Moment hierarchy for the mixed-field Ising antiferromagnet on the square-hexagon-dodecagon lattice, J = (1, 1, 1), g = 3, h = 1.2

Spins 1/2 with Pauli matrices X, Y, Z sit on the infinite square-hexagon-dodecagon lattice (4.6.12). Its 2D cell has twelve sites (A1 to A12), and A10(−1,1) is A10 shifted by (−1,1) cells. Each cell's 18 bonds form three symmetry classes:
class 1, J₁ = 1: A1–A4, A2–A3, A5–A6, A7–A9, A8–A11, A10–A12 (making dimers)
class 2, J₂ = 1: A1–A2, A3–A4, A5–A11, A6–A8, A7–A10, A9–A12 (making dimers)
class 3, J₃ = 1: A1–A5, A2–A10(−1,1), A3–A8(0,1), A4–A9, A6–A7, A11–A12(−1,0) (making dimers)
H = Σ J ZᵢZⱼ − h Σ Xᵢ − g Σ Zᵢ counts each bond once, with g = 3 and h = 1.2. Bound the ground-state energy per site, e.

Bounds and proved ranges are rounded outwards (lower ends down, upper ends up). Gaps and percentages come from the printed numbers.

Let z₁, z₂, z₃ be the means of ⟨ZZ⟩ over each class, x that of ⟨X⟩ over the sites and m that of ⟨Z⟩ over the sites. Then e = 0.5 z₁ + 0.5 z₂ + 0.5 z₃ − 1.2 x − 3m. Squares give a first bound. Products are symmetrized, so that anticommuting strings cancel, and a string outside H is bounded by ±1.
Call A1 site 0 and A4, A2, A5 sites 1 to 3, with T₁ = Z₀Z₁, T₂ = Z₀Z₂, T₃ = Z₀Z₃, T₄ = X₀ and T₅ = Z₀. For V = −1.18 − 0.29 T₁ − 0.29 T₂ − 0.29 T₃ + 0.69 T₄ + T₅,
  0 ≤ V² = 1.3924 + 0.6844 T₁ + 0.6844 T₂ + 0.6844 T₃ − 1.6284 T₄ − 2.36 T₅ + 0.0841 T₁² + 0.1682 T₁T₂ + 0.1682 T₁T₃ − 0.4002 T₁T₄ − 0.58 T₁T₅ + 0.0841 T₂² + 0.1682 T₂T₃ − 0.4002 T₂T₄ − 0.58 T₂T₅ + 0.0841 T₃² − 0.4002 T₃T₄ − 0.58 T₃T₅ + 0.4761 T₄² + 1.38 T₄T₅ + T₅².
On average T₁ = z₁, T₂ = z₂, T₃ = z₃, T₄ = x, T₅ = m, T₁² = 1, T₁T₂ ≤ 1, T₁T₃ ≤ 1, T₁T₄ = 0, T₁T₅ = m, T₂² = 1, T₂T₃ ≤ 1, T₂T₄ = 0, T₂T₅ = m, T₃² = 1, T₃T₄ = 0, T₃T₅ = m, T₄² = 1, T₄T₅ = 0 and T₅² = 1, so 0.6844 z₁ + 0.6844 z₂ + 0.6844 z₃ − 1.6284 x − 4.1 m ≥ −3.6254.
Multiplying by 30/41 gives e ≥ −2.65274 + R, with the remainder R = −0.00079 z₁ − 0.00079 z₂ − 0.00079 z₃ − 0.00849 x (rounded away from zero). Since z₁ ≤ 1, z₂ ≤ 1, z₃ ≤ 1 and x ≤ 1, R ≥ −0.01086. So e ≥ −2.6636.

Any state bounds e from above. These repeat a unit along the given cell vectors, perhaps with commuting or disjoint gates on top, so that interval arithmetic can evaluate them on the infinite lattice.
optimized unit | repeated by | e ≤
twelve unentangled spins | (1,0) (0,1) | −2.2318
twelve spins with 18 commuting gates exp(−iθSᶻSᶻ), one a bond, in local axes | (1,0) (0,1) | −2.2924
one 12-site cluster | (1,0) (0,1) | −2.2892
one 12-site cluster joined by two 4-site gates | (1,0) (0,1) | −2.3030

The matrix ⟨P†Q⟩ over any list of operators is positive semidefinite in every state. A ground state averaged over symmetries keeps its energy, so entries can be equated under translations and 12 point operations, and many vanish or coincide by spin symmetries and time reversal. Optimizing over the remaining entries, or moments, is a semidefinite program, whose dual certificate is verified in interval arithmetic. The list is centred on A1, with 1 included, and reach is the sum of an operator's sites' distances from the centre, in bonds. For example, with A1, A4, A2, A5 as sites 0 to 3, the matrix's real part includes
P \ Q | Z₀ | Z₁ | Z₂ | Z₃ | iY₀
Z₀ | 1 | z₁ | z₂ | z₃ | x
Z₁ | z₁ | 1 | ⟨Z₁Z₂⟩ | ⟨Z₁Z₃⟩ | 0
Z₂ | z₂ | ⟨Z₁Z₂⟩ | 1 | ⟨Z₂Z₃⟩ | 0
Z₃ | z₃ | ⟨Z₁Z₃⟩ | ⟨Z₂Z₃⟩ | 1 | 0
iY₀ | x | 0 | 0 | 0 | 1

rung | operators added (how many) | moments | e ≥ | relative gap to −2.3030 | uncertified z₁, z₂, z₃, x, m | seconds
1 | X, Y, Z to reach 1 (12); H's own bond strings to reach 1 (3) | 37 | −2.3357 | 1.4% | 0.07, 0.07, 0.07, 0.76, 0.51 | <0.1
2 | X, Y, Z to reach 2 (27); H's own bond strings to reach 3 (9) | 142 | −2.3174 | 0.63% | 0.14, 0.14, 0.14, 0.75, 0.54 | <0.1
3 | other Pauli strings on bonds to reach 1 (24) | 328 | −2.3077 | 0.20% | 0.18, 0.18, 0.18, 0.76, 0.56 | 0.1
4 | products of spins two steps apart to reach 2 (72) | 986 | −2.3063 | 0.14% | 0.19, 0.19, 0.19, 0.76, 0.56 | 1
5 | three-spin products to reach 2 (81) | 1065 | −2.3062 | 0.14% | 0.19, 0.19, 0.19, 0.76, 0.56 | 3
6 | X, Y, Z to reach 4 (75); H's own bond strings to reach 9 (45) | 6821 | −2.3044 | 0.061% | 0.20, 0.20, 0.21, 0.76, 0.57 | 60
Three-spin products live on connected triples.

Starting from rung 5's −2.3062, each group of operators is either dropped or extended by one shell, and the extensions' gains were used to choose rung 6:
operators | e ≥ if dropped | next reach (how many) | moments | e ≥ if extended
X, Y, Z | −2.3062 | 3 (48) | 2400 | −2.3047
H's own bond strings | −2.3062 | 5 (18) | 1690 | −2.3053
other Pauli strings on bonds | −2.3062 | 3 (72) | 2782 | −2.3058
products of spins two steps apart | −2.3064 | not run | – | –
three-spin products | −2.3063 | not run | – | –
Of the extensions that were run, that of X, Y, Z gains most, 0.0015 or 47% of that rung's gap. Adding other Pauli strings on bonds gained 0.0097 at first, but none of that is lost by dropping them now.

Rung 6 raises the −2.6636 worked out above to −2.3044, with a separate certificate that isn't printed. So −2.3044 ≤ e ≤ −2.3030. Diagonalizing 12 sites with periods (1,0) (0,1) gives an uncertified −2.3048, which the lower bound rules out for the infinite lattice. Minimizing and maximizing a mean under rung 5 and e ≤ −2.3030 bounds it too.
symmetry-averaged mean | rung 6, uncertified | best trial state | proved range
z₁ | 0.205 | 0.214 | 0.110 to 0.268
z₂ | 0.205 | 0.214 | 0.110 to 0.267
z₃ | 0.207 | 0.218 | not run
x | 0.759 | 0.760 | not run
m | 0.567 | 0.571 | 0.519 to 0.602
ZZ on A1–A3 (2 steps) | 0.380 | not run | 0.330 to 0.443
ZZ on A1–A6 (2 steps) | 0.356 | not run | 0.311 to 0.420
ZZ on A1–A7 (3 steps) | 0.303 | not run | 0.166 to 0.379
ZZ on A1–A8 (3 steps) | 0.303 | not run | not run
ZZ on A1–A10 (4 steps) | 0.331 | not run | not run

At other values of g, rung 5 and a state with commuting gates, its repeating unit and angles chosen afresh for each row, give these bounds, beside some of the rung's uncertified means:
g | e ≥ | e ≤ | relative gap | m | ZZ on A1–A3
0 | −1.7501 | −1.7448 | 0.30% | 0.00 | 0.81
1 | −1.7784 | −1.7710 | 0.42% | 0.06 | 0.76
2 | −1.9069 | −1.8858 | 1.1% | 0.23 | 0.52
4 | −2.9812 | −2.9797 | 0.050% | 0.77 | 0.60
5 | −3.8142 | −3.8140 | 0.0052% | 0.88 | 0.78
7 | −5.6741 | −5.6739 | 0.0035% | 0.96 | 0.92